Rotating before bounding: the Majorana–Hubbard model on a graph of six sites and six bonds

The γᵢ are Hermitian, with γᵢγⱼ + γⱼγᵢ = 2δᵢⱼ, and act on 8 states, of both fermion parities. A string is a Hermitian product such as iγ₁γ₂, and squares to 1. Enclose the lowest eigenvalue E₀ of
  (a) H = iγ₁γ₂ − 2iγ₂γ₃ + iγ₃γ₄ + iγ₃γ₅ − iγ₄γ₆ − iγ₅γ₆ + γ₃γ₄γ₅γ₆
  (b) H = iγ₁γ₂ + iγ₂γ₃ + iγ₃γ₄ + iγ₃γ₅ + iγ₄γ₆ + iγ₅γ₆ + 3γ₃γ₄γ₅γ₆
  (c) H = iγ₁γ₂ − iγ₂γ₃ − iγ₃γ₄ − iγ₃γ₅ + iγ₄γ₆ + iγ₅γ₆ − 2γ₃γ₄γ₅γ₆

Bounds, including intermediate ones, are rounded outwards (lower ones down, upper ones up). Percentages come from the rounded numbers as printed.

(a) A sum Σ aP of mutually anticommuting strings squares to Σ a², so it is at least −√(Σ a²). Splitting the terms into such groups,
  −2iγ₂γ₃ + iγ₃γ₄ + iγ₃γ₅ ≥ −√(4 + 1 + 1) = −√6
  −iγ₄γ₆ − iγ₅γ₆ ≥ −√(1 + 1) = −√2
  iγ₁γ₂ + γ₃γ₄γ₅γ₆ ≥ −2 (term by term)
and E₀ ≥ −2 − √2 − √6 ≥ −5.8638.

A unitary U = exp(iθG/2) keeps the spectrum but changes this bound, so G and θ can be chosen to improve it. A string P that anticommutes with G becomes U†PU = cP + i·sPG, where c = cos θ and s = sin θ. G = iγ₃γ₆ with c = 0.6, s = −0.8 sends
  −2iγ₂γ₃ → −(6i/5)γ₂γ₃ − (8i/5)γ₂γ₆, iγ₃γ₄ → (3i/5)γ₃γ₄ − (4i/5)γ₄γ₆, iγ₃γ₅ → (3i/5)γ₃γ₅ − (4i/5)γ₅γ₆, −iγ₄γ₆ → −(3i/5)γ₄γ₆ − (4i/5)γ₃γ₄, −iγ₅γ₆ → −(3i/5)γ₅γ₆ − (4i/5)γ₃γ₅
and gives H′ = iγ₁γ₂ − (6i/5)γ₂γ₃ − (8i/5)γ₂γ₆ − (i/5)γ₃γ₄ − (7i/5)γ₄γ₆ − (i/5)γ₃γ₅ − (7i/5)γ₅γ₆ + γ₃γ₄γ₅γ₆.
G = iγ₁γ₃ with c = 0.6, s = 0.8 sends
  iγ₁γ₂ → (3i/5)γ₁γ₂ + (4i/5)γ₂γ₃, −(6i/5)γ₂γ₃ → −(18i/25)γ₂γ₃ + (24i/25)γ₁γ₂, −(i/5)γ₃γ₄ → −(3i/25)γ₃γ₄ − (4i/25)γ₁γ₄, −(i/5)γ₃γ₅ → −(3i/25)γ₃γ₅ − (4i/25)γ₁γ₅, γ₃γ₄γ₅γ₆ → 0.6γ₃γ₄γ₅γ₆ + 0.8γ₁γ₄γ₅γ₆
and gives H″ = (39i/25)γ₁γ₂ + (2i/25)γ₂γ₃ − (8i/5)γ₂γ₆ − (3i/25)γ₃γ₄ − (4i/25)γ₁γ₄ − (7i/5)γ₄γ₆ − (3i/25)γ₃γ₅ − (4i/25)γ₁γ₅ − (7i/5)γ₅γ₆ + 0.6γ₃γ₄γ₅γ₆ + 0.8γ₁γ₄γ₅γ₆.

Grouping again,
  (39i/25)γ₁γ₂ + 0.8γ₁γ₄γ₅γ₆ ≥ −1.754
  (2i/25)γ₂γ₃ − (3i/25)γ₃γ₄ − (3i/25)γ₃γ₅ ≥ −0.188
  −(4i/25)γ₁γ₄ − (4i/25)γ₁γ₅ + 0.6γ₃γ₄γ₅γ₆ ≥ −0.642
  −(8i/5)γ₂γ₆ − (7i/5)γ₄γ₆ − (7i/5)γ₅γ₆ ≥ −2.546
so E₀ ≥ −5.13.

For an upper bound, use the original H and start from the state with iγ₁γ₂ = iγ₃γ₅ = −1, iγ₄γ₆ = 1. Apply U for
  G = iγ₁γ₃, c₁ = 4/5, s₁ = 3/5
Only products of the fixed strings have nonzero means in the starting state, so ⟨iγ₁γ₂⟩ = ⟨iγ₃γ₅⟩ = ⟨γ₃γ₄γ₅γ₆⟩ = −c₁ = −4/5, ⟨iγ₂γ₃⟩ = s₁ = 3/5, ⟨iγ₃γ₄⟩ = ⟨iγ₅γ₆⟩ = 0, ⟨iγ₄γ₆⟩ = 1. This gives ⟨H⟩ = −4/5 − 2·(3/5) − 4/5 − 1 − 4/5 = −23/5 = −4.6.

Hence −5.13 ≤ E₀ ≤ −4.6, a gap of 12% of the trial energy's depth below the spectrum's mean (at 0). Numerically (uncertified) E₀ ≈ −4.6688, so the lower bound has 87% of the slack.

(b) Grouping the terms,
  iγ₂γ₃ + 3γ₃γ₄γ₅γ₆ ≥ −√(1 + 9) = −√10
  iγ₃γ₄ + iγ₃γ₅ ≥ −√(1 + 1) = −√2
  iγ₄γ₆ + iγ₅γ₆ ≥ −√(1 + 1) = −√2
  iγ₁γ₂ ≥ −1
and E₀ ≥ −1 − 2√2 − √10 ≥ −6.9908.

G = iγ₄γ₅ with c = 0.6, s = −0.8 sends
  iγ₃γ₄ → (3i/5)γ₃γ₄ + (4i/5)γ₃γ₅, iγ₃γ₅ → (3i/5)γ₃γ₅ − (4i/5)γ₃γ₄, iγ₄γ₆ → (3i/5)γ₄γ₆ + (4i/5)γ₅γ₆, iγ₅γ₆ → (3i/5)γ₅γ₆ − (4i/5)γ₄γ₆
and gives H′ = iγ₁γ₂ + iγ₂γ₃ − (i/5)γ₃γ₄ + (7i/5)γ₃γ₅ − (i/5)γ₄γ₆ + (7i/5)γ₅γ₆ + 3γ₃γ₄γ₅γ₆.

Grouping again,
  iγ₁γ₂ ≥ −1
  iγ₂γ₃ + 3γ₃γ₄γ₅γ₆ ≥ −3.163
  −(i/5)γ₃γ₄ − (i/5)γ₄γ₆ ≥ −0.283
  (7i/5)γ₃γ₅ + (7i/5)γ₅γ₆ ≥ −1.98
so E₀ ≥ −6.426.

For an upper bound, use the original H and start from the state with iγ₁γ₂ = iγ₃γ₄ = iγ₅γ₆ = −1. Apply U for
  G = iγ₂γ₄, c₁ = 40/41, s₁ = 9/41
Then ⟨iγ₁γ₂⟩ = ⟨iγ₃γ₄⟩ = ⟨γ₃γ₄γ₅γ₆⟩ = −c₁ = −40/41, ⟨iγ₂γ₃⟩ = −s₁ = −9/41, ⟨iγ₃γ₅⟩ = ⟨iγ₄γ₆⟩ = 0, ⟨iγ₅γ₆⟩ = −1. This gives ⟨H⟩ = −40/41 − 9/41 − 40/41 − 1 + 3·(−40/41) = −250/41 ≤ −6.0975.

Hence −6.426 ≤ E₀ ≤ −6.0975, a gap of 5.4% of the trial energy's depth below the spectrum's mean (at 0). Numerically E₀ ≈ −6.1031, so the lower bound has 98% of the slack.

(c) Grouping the terms,
  −iγ₂γ₃ − 2γ₃γ₄γ₅γ₆ ≥ −√(1 + 4) = −√5
  −iγ₃γ₄ − iγ₃γ₅ ≥ −√(1 + 1) = −√2
  iγ₄γ₆ + iγ₅γ₆ ≥ −√(1 + 1) = −√2
  iγ₁γ₂ ≥ −1
and E₀ ≥ −1 − 2√2 − √5 ≥ −6.0645.

G = iγ₄γ₅ with c = 0.6, s = −0.8 sends
  −iγ₃γ₄ → −(3i/5)γ₃γ₄ − (4i/5)γ₃γ₅, −iγ₃γ₅ → −(3i/5)γ₃γ₅ + (4i/5)γ₃γ₄, iγ₄γ₆ → (3i/5)γ₄γ₆ + (4i/5)γ₅γ₆, iγ₅γ₆ → (3i/5)γ₅γ₆ − (4i/5)γ₄γ₆
and gives H′ = iγ₁γ₂ − iγ₂γ₃ + (i/5)γ₃γ₄ − (7i/5)γ₃γ₅ − (i/5)γ₄γ₆ + (7i/5)γ₅γ₆ − 2γ₃γ₄γ₅γ₆.

Grouping again,
  iγ₁γ₂ ≥ −1
  −iγ₂γ₃ − 2γ₃γ₄γ₅γ₆ ≥ −2.237
  (i/5)γ₃γ₄ − (i/5)γ₄γ₆ ≥ −0.283
  −(7i/5)γ₃γ₅ + (7i/5)γ₅γ₆ ≥ −1.98
so E₀ ≥ −5.5.

For an upper bound, use the original H and start from the state with iγ₁γ₂ = iγ₅γ₆ = −1, iγ₃γ₄ = 1. Apply U for
  G = iγ₂γ₄, c₁ = 24/25, s₁ = 7/25
Then ⟨iγ₁γ₂⟩ = −c₁ = −24/25, ⟨iγ₂γ₃⟩ = s₁ = 7/25, ⟨iγ₃γ₄⟩ = ⟨γ₃γ₄γ₅γ₆⟩ = c₁ = 24/25, ⟨iγ₃γ₅⟩ = ⟨iγ₄γ₆⟩ = 0, ⟨iγ₅γ₆⟩ = −1. This gives ⟨H⟩ = −24/25 − 7/25 − 24/25 − 1 − 2·(24/25) = −5.12.

Hence −5.5 ≤ E₀ ≤ −5.12, a gap of 7.4% of the trial energy's depth below the spectrum's mean (at 0). Numerically E₀ ≈ −5.1312, so the lower bound has 97% of the slack.